²⁷Al in the d5/2–s1/2 shell model with pairing and quadrupole forces

²⁷Al is modelled as five protons and six neutrons outside an inert ¹⁶O core, in the finite basis of the orbits 0d5/2 and 1s1/2 at ε = 0 and 0.9 MeV. They interact only through isovector pairing of time-reversed states, with G = 0.8 MeV (so that a J = 0 pair in one orbit gains (j + ½)G), and the force −0.4 MeV·(r₁r₂/b²)² P₂(cos θ₁₂) between distinct nucleons, for oscillator orbitals of length b. Bound the ground-state energy E, the lowest of 201 levels.

After allowing for any numerical error, bounds are rounded outwards (lower ones down, upper ones up). Gaps come from the printed numbers.

Diagonal elements of the interaction V, in MeV:
d5/2–d5/2, J = 0…5: −3.52, −0.74, −0.11, 0.46, 0.56, −0.40
d5/2–s1/2, J = 2, 3: 0.16, −0.80 (T = 0) and −0.16, 0.80 (T = 1)
s1/2–s1/2, J = 0, 1: −0.80, 0
Between J = 0 pairs in d5/2, s1/2, V ≈ [−3.52, −2.77; −2.77, −0.80].

Average over all determinants of protons (d5/2)⁵, neutrons (d5/2)⁶. Pair counts times means of the unrounded V, isospin 0 then 1, are 17.5·(−0.160) + 37.5·0.064 for d5/2–d5/2. With Σε = 0, this centroid, which E can't exceed, is about −0.40.

H is the sum over 55 pairs of V + (ε₁ + ε₂)/10, whose lowest eigenvalues, with their (J, T), are at least −5.198 (0, 1), −1.438 (3, 0), −1.330 (1, 0) and −0.895 (2, 1). So E ≥ 55·(−5.198) ≥ −285.89. By Sasaki's bound one pair state holds at most (11 − 1)/2 = 5 pairs, so filling the multiplets gives E ≥ 15·(−5.198) + 35·(−1.438) + 5·(−1.330) ≥ −134.95.

Minimizing ⟨H⟩ over two-body density matrices that obey necessary conditions gives a lower bound. Coupled to good angular momentum, the matrix has 16 entries, with ⟨T²⟩ ≥ 3/4. D, Q and G require ⟨O†O⟩ ≥ 0 for O = aa, a†a† and a†a, and T1 and T2 require ⟨O†O + OO†⟩ ≥ 0 for a†a†a† and a†a†a, in blocks labelled by the rank and isospin of O. Where a row's optimum clearly violates a block not yet imposed, one is named.
conditions | blocks, largest size | E ≥ | gap | violated eigenvalue | time
D | 8, 2 | −285.88 | 4206% | G(1, 0): −6.6 | 9 ms
DQ | 16, 2 | −47.85 | 616% | G(1, 0): −1.2 | 20 ms
DG | 20, 3 | −16.35 | 141% | Q(3, 0): −0.22 | 20 ms
DQG | 28, 3 | −13.02 | 90% | T2(3/2, 1/2): −0.10 | 30 ms
+T1 | 40, 6 | −13.02 | 90% | T2(3/2, 1/2): −0.10 | 40 ms
+T2 | 55, 18 | −10.78 | 57% | – | 80 ms
From above, Hartree–Fock (70 ms) gives −3.51 and diagonalization (201 states, 20 ms) gives −7.03. So −10.78 ≤ E ≤ −7.03 MeV, with the lower bound from the +T2 row, whose own certificate isn't printed. Gaps to that upper bound are shares of 6.63 MeV, the trial state's gain below the centroid.

In the trial state, the DQG certificate's squares make up its gap of 5.99 MeV (G 70%, Q 30%). Of its 12 G blocks, these matter most. Listed, from unrounded values, are the lowest eigenvalue at the DQ optimum, the MeV lost if the block is dropped, its squares' value in the trial state, and the main transitions in its leading square.
block | eigenvalue | loss | value | transitions
(1, 0) | −1.23 | 6.3 | 1.40 | 99% d5/2→d5/2
(3, 0) | −1.01 | 2.5 | 1.98 | 53% s1/2→d5/2, 27% d5/2→s1/2, 20% d5/2→d5/2
(2, 0) | −1.01 | 0.53 | 0.17 | 61% s1/2→d5/2, 39% d5/2→s1/2
(1, 1) | −0.14 | 0.098 | 0.35 | 53% s1/2→s1/2, 47% d5/2→d5/2
(5, 0) | −0.84 | 0.084 | 0.27 | 100% d5/2→d5/2

The orbits' occupations (uncertified), and the number of pairs in the fullest J = 0 isotriplet, with I the total spin:
optimum | d5/2 | s1/2 | pairs | ⟨I²⟩
DQ | 8.64 | 2.36 | 11.08 | −91.9
DQG | 8.79 | 2.21 | 3.65 | 0.0
+T1 | 8.79 | 2.21 | 3.65 | 0.0
+T2 | 9.24 | 1.76 | 3.33 | 0.4
Hartree–Fock | 8.91 | 2.09 | 1.90 | 14.5
diagonalization | 9.12 | 1.88 | 2.81 | 8.8
The +T2 optimum is still no state, as an odd number of nucleons has ⟨I²⟩ ≥ 3/4.

Neighbouring nuclei, with the same H, have these two lower bounds and upper bound:
nucleus | DQG | +T2, proton number fixed exactly | E ≤
²⁵Al | −19.39 | −14.18 | −10.60
²⁶Al | −17.69 | −13.51 | −10.79
²⁷Al | −13.02 | −10.40 | −7.03
²⁸Al | −6.84 | −3.47 | −0.35
For ²⁷Al itself, fixing the proton number sharpens the result to E ≥ −10.40 MeV. Removing a neutron from ²⁷Al changes E by −6.48 to −0.39 MeV. E(²⁶Al) + E(²⁸Al) − 2E(²⁷Al) is between −2.92 and 9.66, which leaves its sign open.